A sum of squares for spinless fermions on a graph of five sites and five bonds

The c are fermion operators, and n = c†c. There are N particles. Enclose the lowest eigenvalue E₀ of
  (a) H = 2n₁n₂ + 2n₁n₃ + 2n₂n₄ + 2n₃n₄ + 2n₄n₅ − (c†₁c₂ + c†₁c₃ + c†₂c₄ + c†₃c₄ + c†₄c₅ + h.c.); N = 2
  (b) H = n₁n₂ + n₁n₃ + n₂n₄ + n₃n₄ + 3n₄n₅ − (c†₁c₂ + c†₁c₃ + c†₂c₄ + c†₃c₄ + c†₄c₅ + h.c.); N = 2

Bounds are rounded outwards (lower ones down, upper ones up). Unless stated otherwise, percentages come from the rounded numbers as printed.

(a) The aim is to write the energy as a constant plus squares A†A, whose means cannot be negative. H is unchanged by complex conjugation and the site permutation (2 3). Average the ground state over the group that these generate, and write ≃ between operators that then have equal means. Then H ≃ −4c†₁c₂ − 4c†₂c₄ − 2c†₄c₅ + 4n₁n₂ + 4n₂n₄ + 2n₄n₅. Take
  A₁ = 4c₄ − 3c₅ − 4n₅c₄
    A₁†A₁ = 16n₄ + 9n₅ − 16n₄n₅ − (12c†₄c₅ + h.c.) ≃ 16n₄ + 9n₅ − 24c†₄c₅ − 16n₄n₅
  A₂ = c†₄ − n₅c†₄
    A₂†A₂ = 1 − n₄ − n₅ + n₄n₅
  A₃ = 8 − 7n₁ − 7n₃ − 6c†₂c₁ − 6c†₄c₃ + 7n₂n₄
    A₃†A₃ = 64 − 27n₁ − 27n₃ − 36n₁n₂ + 98n₁n₃ + 161n₂n₄ − 36n₃n₄ − 98n₁n₂n₄ − 98n₂n₃n₄ − (48c†₁c₂ + 48c†₃c₄ − 42n₁c†₃c₄ + 42n₂c†₃c₄ − 42n₃c†₁c₂ + 42n₄c†₁c₂ − 36c†₁c†₄c₃c₂ + h.c.) ≃ 64 − 27n₁ − 27n₂ − 96c†₁c₂ − 96c†₂c₄ + 62n₁n₂ + 125n₂n₄ + 84n₁c†₂c₄ + 84n₂c†₁c₃ − 84n₂c†₃c₄ − 84n₄c†₁c₂ − 98n₁n₂n₄ − 98n₂n₃n₄
  A₄ = 8 − 7n₃ − 7n₄ − 6c†₁c₃ − 6c†₂c₄ + 7n₁n₂
    A₄†A₄ = 64 − 27n₃ − 27n₄ + 161n₁n₂ − 36n₁n₃ − 36n₂n₄ + 98n₃n₄ − 98n₁n₂n₃ − 98n₁n₂n₄ − (48c†₁c₃ + 48c†₂c₄ + 42n₁c†₂c₄ + 42n₂c†₁c₃ − 42n₃c†₂c₄ − 42n₄c†₁c₃ + 36c†₁c†₄c₃c₂ + h.c.) ≃ 64 − 27n₂ − 27n₄ − 96c†₁c₂ − 96c†₂c₄ + 125n₁n₂ + 62n₂n₄ − 84n₁c†₂c₄ − 84n₂c†₁c₃ + 84n₂c†₃c₄ + 84n₄c†₁c₂ − 98n₁n₂n₃ − 98n₁n₂n₄
  (Σn − 2) ≃ −2 + n₁ + 2n₂ + n₄ + n₅, whose mean is 0
Let W = 4A₁†A₁ + 63A₂†A₂ + A₃†A₃ + A₄†A₄ + 27(Σn − 2), and compare it with the energy term by term:
operator | coefficient in W | in 48H
c†₁c₂ | −96 − 96 = −192 | −192
c†₂c₄ | −96 − 96 = −192 | −192
c†₄c₅ | 4·(−24) = −96 | −96
n₁n₂ | 62 + 125 = 187 | 192
n₂n₄ | 125 + 62 = 187 | 192
n₄n₅ | 4·(−16) + 63 = −1 | 96
n₅ | 4·9 + 63·(−1) + 27 = 0 | 0
n₄ | 4·16 + 63·(−1) − 27 + 27 = 1 | 0
n₁ | −27 + 27 = 0 | 0
n₂ | −27 − 27 + 27·2 = 0 | 0
n₁c†₂c₄ | 84 − 84 = 0 | 0
n₁n₂n₄ | −98 − 98 = −196 | 0
n₂c†₁c₃ | 84 − 84 = 0 | 0
n₂n₃n₄ | −98 | 0
n₄c†₁c₂ | −84 + 84 = 0 | 0
n₂c†₃c₄ | −84 + 84 = 0 | 0
n₁n₂n₃ | −98 | 0
1 | 63 + 64 + 64 + 27·(−2) = 137 | 0
So 48H ≃ W − 137 − n₄ + 5n₁n₂ + 5n₂n₄ + 97n₄n₅ + 98n₁n₂n₃ + 196n₁n₂n₄ + 98n₂n₃n₄. As ⟨W⟩ ≥ 0 and products of n's have means in [0, 1] and the other terms in [−½, ½], E₀ ≥ (−137 − 1)/48 = −23/8 = −2.875.

For an upper bound, take the state (unnormalized; a ket lists its sites' occupations, and its own creation operators stand in the order of those sites):
  |11000⟩ + |10100⟩ + 5|10010⟩ + 5|10001⟩ + 2|01010⟩ + 4|01001⟩ + 2|00110⟩ + 4|00101⟩ + 2|00011⟩ on sites 1, 2, 3, 4 and 5, with ⟨c†₁c₂⟩ = ⟨c†₁c₃⟩ = 5/16, ⟨c†₂c₄⟩ = ⟨c†₃c₄⟩ = 13/96, ⟨c†₄c₅⟩ = 41/96, ⟨n₁n₂⟩ = ⟨n₁n₃⟩ = 1/96, ⟨n₂n₄⟩ = ⟨n₃n₄⟩ = ⟨n₄n₅⟩ = 1/24
This gives −4·(5/16) − 4·(13/96) − 2·(41/96) = −127/48 from the hopping and 4·(1/96) + 6·(1/24) = 7/24 from the interaction. So ⟨H⟩ = −113/48 ≤ −2.3541.

Hence −2.875 ≤ E₀ ≤ −2.3541, a gap of 20% of the energy that the trial state gains by hopping (2.646). Numerically (uncertified) E₀ ≈ −2.3639, so the lower bound has 98% of the slack. Of the unrounded lower bound's slack in the ground state, in shares rounded to add up, the squares in turn hold 11%, 7%, 10%, 56%, and the leftover terms 16%.

(b) Average as before. Then H ≃ −4c†₁c₂ − 4c†₂c₄ − 2c†₄c₅ + 2n₁n₂ + 2n₂n₄ + 3n₄n₅. Take
  A₁ = 2c₁ − c₂ − 3c₃ + 2c₄ − n₅c₄
    A₁†A₁ = 4n₁ + n₂ + 9n₃ + 4n₄ − 3n₄n₅ − (2c†₁c₂ + 6c†₁c₃ − 4c†₁c₄ − 3c†₂c₃ + 2c†₂c₄ + 6c†₃c₄ + 2n₅c†₁c₄ − n₅c†₂c₄ − 3n₅c†₃c₄ + h.c.) ≃ 4n₁ + 10n₂ + 4n₄ − 16c†₁c₂ + 8c†₁c₄ + 6c†₂c₃ − 16c†₂c₄ − 3n₄n₅ − 4n₅c†₁c₄ + 8n₅c†₂c₄
  A₂ = 4c†₁ + 4c†₂ + 3c†₃ + 4c†₄ − 2n₅c†₄
    A₂†A₂ = 57 − 16n₁ − 16n₂ − 9n₃ − 16n₄ − 12n₅ + 12n₄n₅ − (16c†₁c₂ + 12c†₁c₃ + 16c†₁c₄ + 12c†₂c₃ + 16c†₂c₄ + 12c†₃c₄ − 8n₅c†₁c₄ − 8n₅c†₂c₄ − 6n₅c†₃c₄ + h.c.) ≃ 57 − 16n₁ − 25n₂ − 16n₄ − 12n₅ − 56c†₁c₂ − 32c†₁c₄ − 24c†₂c₃ − 56c†₂c₄ + 12n₄n₅ + 16n₅c†₁c₄ + 28n₅c†₂c₄
  A₃ = 3c†₄c₃ − 10n₄n₅
    A₃†A₃ = 9n₃ − 9n₃n₄ + 100n₄n₅ − (30n₅c†₃c₄ + h.c.) ≃ 9n₂ − 9n₂n₄ + 100n₄n₅ − 60n₅c†₂c₄
  A₄ = 7 − 5n₃ − 12n₄ + 5c†₄c₅ − 5c†₅c₄ (a G condition, as squares of one-body operators are called)
    A₄†A₄ = 49 − 45n₃ + n₄ + 25n₅ + 120n₃n₄ − 50n₄n₅ − (60c†₄c₅ + h.c.) ≃ 49 − 45n₂ + n₄ + 25n₅ − 120c†₄c₅ + 120n₂n₄ − 50n₄n₅
  (Σn − 2) ≃ −2 + n₁ + 2n₂ + n₄ + n₅, whose mean is 0
Let W = 8A₁†A₁ + 2A₂†A₂ + 2A₃†A₃ + A₄†A₄ − (Σn − 2):
operator | in W | in 60H
c†₁c₂ | 8·(−16) + 2·(−56) = −240 | −240
c†₂c₄ | 8·(−16) + 2·(−56) = −240 | −240
c†₄c₅ | −120 | −120
n₁n₂ | 0 | 120
n₂n₄ | 2·(−9) + 120 = 102 | 120
n₄n₅ | 8·(−3) + 2·12 + 2·100 − 50 = 150 | 180
n₁ | 8·4 + 2·(−16) − 1 = −1 | 0
c†₁c₄ | 8·8 + 2·(−32) = 0 | 0
n₅c†₁c₄ | 8·(−4) + 2·16 = 0 | 0
n₂ | 8·10 + 2·(−25) + 2·9 − 45 − 2 = 1 | 0
c†₂c₃ | 8·6 + 2·(−24) = 0 | 0
n₅c†₂c₄ | 8·8 + 2·28 + 2·(−60) = 0 | 0
n₄ | 8·4 + 2·(−16) + 1 − 1 = 0 | 0
n₅ | 2·(−12) + 25 − 1 = 0 | 0
1 | 2·57 + 49 + 2 = 165 | 0
So 60H ≃ W − 165 + n₁ − n₂ + 120n₁n₂ + 18n₂n₄ + 30n₄n₅. Thus E₀ ≥ (−165 − 1)/60 = −83/30 ≥ −2.7667.

For an upper bound, take the state:
  |11000⟩ + |10100⟩ + 4|10010⟩ + 4|10001⟩ + 2|01010⟩ + 3|01001⟩ + 2|00110⟩ + 3|00101⟩ + |00011⟩ on sites 1, 2, 3, 4 and 5, with ⟨c†₁c₂⟩ = ⟨c†₁c₃⟩ = 20/61, ⟨c†₂c₄⟩ = ⟨c†₃c₄⟩ = 7/61, ⟨c†₄c₅⟩ = 28/61, ⟨n₁n₂⟩ = ⟨n₁n₃⟩ = ⟨n₄n₅⟩ = 1/61, ⟨n₂n₄⟩ = ⟨n₃n₄⟩ = 4/61
This gives −4·(20/61) − 4·(7/61) − 2·(28/61) = −164/61 from the hopping and 5·(1/61) + 2·(4/61) = 13/61 from the interaction. So ⟨H⟩ = −151/61 ≤ −2.4754.

Hence −2.7667 ≤ E₀ ≤ −2.4754, a gap of 11% of the energy that the trial state gains by hopping (2.689). Numerically E₀ ≈ −2.4819, so the lower bound has 98% of the slack. The squares hold 18%, 14%, 3%, 30%, and the leftover terms 35%.